Bounds along a uniform stretch of He₃⁴⁺ (isosceles triangle with apex angle 120°)

Two electrons move in the continuum around fixed nuclei: He(1) and He(3) are each a distance R from He(2), at an angle of 120°. In atomic units Ĥ = h₁ + h₂ + 1/r₁₂ + 10.3094…/R, with h = −∇²/2 − 2/r_He(1) − 2/r_He(2) − 2/r_He(3), and the last term of Ĥ is the Coulomb energy among the centres. A third electron is also added, with its own h and repulsions. The point group is C2v, with He(1) at (0, 0.87, −0.17)R, He(2) at (0, 0, 0.33)R and He(3) at (0, −0.87, −0.17)R. Enclose the lowest singlet, triplet, doublet and quartet at R = 0.8, 1.25 and 2, and the two-electron levels between those sizes.

Bounds are rounded outwards (lower ones down, upper ones up), with a²L rounded down and the tangents' coefficients up. Gaps come from the printed numbers.

Certified lower bounds on the lowest few levels of h are:

R | 1a₁ | 1b₂ | 2a₁ | 1b₁
0.8 | −7.114 | −4.972 | −3.728 | −3.291
1.25 | −5.435 | −4.354 | −3.636 | −2.759
2 | −4.101 | −3.595 | −3.420 | −2.188

The electrons' repulsion is positive, so filling those levels gives a lower bound, called bare. Bazley's bound restores part of the repulsion, by the Cauchy–Schwarz inequality 1/r₁₂ ≥ (Q r₁₂ Q)⁻¹ on a set Q of orbital pairs. Correlated Gaussians give the upper bound. If that lies below Bazley's bound ρ on the next level of the same symmetry (or a later one, if several are treated together), their residual, weighted by the inverse kinetic energy, gives a third lower bound (Temple and Lehmann). The lowest singlet has no node and so is totally symmetric, while for other spins the lower bounds are taken over every symmetry and Gaussians are tried in the likeliest. The leading configurations' weights are uncertified. These first tables omit the Coulomb energy among the centres, and give in brackets the gap to the upper bound as a share of the trial function's mean electron repulsion W.

R | lowest singlet found | W | bare | Bazley | ρ | best enclosure
0.8 | ¹A₁ (1a₁)² 98% | 1.286 | −14.228 | −12.909 (5.4%) | −9.78 | [−12.83964585, −12.83963776] (0.00063%)
1.25 | ¹A₁ (1a₁)² 95% | 0.940 | −10.870 | −9.861 (4.7%) | −8.198 | [−9.8169421, −9.8169212] (0.0022%)
2 | ¹A₁ (1a₁)² 77%, 1a₁ 2a₁ 18% | 0.607 | −8.202 | −7.435 (4.1%) | −6.84 | [−7.4100467, −7.4099748] (0.012%)

R | lowest triplet found | W | bare | Bazley | ρ | best enclosure
0.8 | ³B₂ 1a₁ 1b₂ over 99% | 0.836 | −12.086 | −11.237 (2.0%) | −8.636 | [−11.2205962, −11.2205846] (0.0014%)
1.25 | ³B₂ 1a₁ 1b₂ 99% | 0.621 | −9.789 | −9.153 (2.3%) | −7.406 | [−9.1385473, −9.1385331] (0.0023%)
2 | ³B₂ 1a₁ 1b₂ 97% | 0.431 | −7.696 | −7.247 (1.6%) | −6.65 | [−7.2402802, −7.2402466] (0.0078%)

R | lowest doublet found | W | bare | Bazley | ρ | best enclosure
0.8 | ²B₂ | 3.083 | −19.200 | −16.005 (3.8%) | −13.968 | [−15.9014, −15.8878] (0.44%)
1.25 | ²B₂ | 2.305 | −15.224 | −12.794 (3.5%) | −11.089 | [−12.7275, −12.7136] (0.60%)
2 | ²B₂ | 1.490 | −11.797 | −10.085 (2.5%) | −9.33 | [−10.05346, −10.04761] (0.39%)

R | lowest quartet found | W | bare | Bazley | ρ | best enclosure
0.8 | ⁴B₂ | 2.316 | −15.814 | −13.397 (1.6%) | −12.809 | [−13.397, −13.3588] (1.6%)
1.25 | ⁴B₂ | 1.859 | −13.425 | −11.523 (1.9%) | −10.581 | [−11.5001, −11.4870] (0.70%)
2 | ⁴B₂ | 1.292 | −11.116 | −9.808 (1.3%) | −8.496 | [−9.791836, −9.791450] (0.030%)

R | triplet − singlet with Bazley's bounds | with the best
0.8 | [1.60263776, 1.6884154] | [1.61904156, 1.61906125]
1.25 | [0.6639212, 0.7224669] | [0.6783739, 0.6784090]
2 | [0.1629748, 0.1947534] | [0.1696946, 0.1698001]

Scaling lengths by R turns R²Ĥ into a kinetic energy plus R times a fixed potential, so for the total energy R²E is concave. At each size a, adding the centres' unrounded energy gives totals L ≤ E ≤ U. Chords of a²L bound R²E from below, and the trial function, of kinetic energy T, gives the tangent a²T + a(U − T)R from above. U is raised by 0.0001, which covers the rounding of T for R ≥ a/2.

a | singlet [L, U] | T | a²L | tangent | halfway to the next size
0.8 | [0.0471, 0.0473] | 5.3678 | 0.0301 | 3.4354 − 4.2564R | E(1.025) ∈ [−1.16, −0.89]
1.25 | [−1.5695, −1.5693] | 3.7992 | −2.4524 | 5.9363 − 6.7106R | E(1.625) ∈ [−2.18, −1.88]
2 | [−2.2554, −2.2551] | 3.2448 | −9.0216 | 12.9792 − 10.9998R | —

a | triplet [L, U] | T | a²L | tangent | halfway to the next size
0.8 | [1.6661, 1.6663] | 6.4934 | 1.0663 | 4.1558 − 3.8616R | E(1.025) ∈ [−0.16, 0.16]
1.25 | [−0.8911, −0.8909] | 4.6547 | −1.3924 | 7.2730 − 6.9320R | E(1.625) ∈ [−1.85, −1.51]
2 | [−2.0856, −2.0854] | 3.7637 | −8.3424 | 15.0548 − 11.6982R | —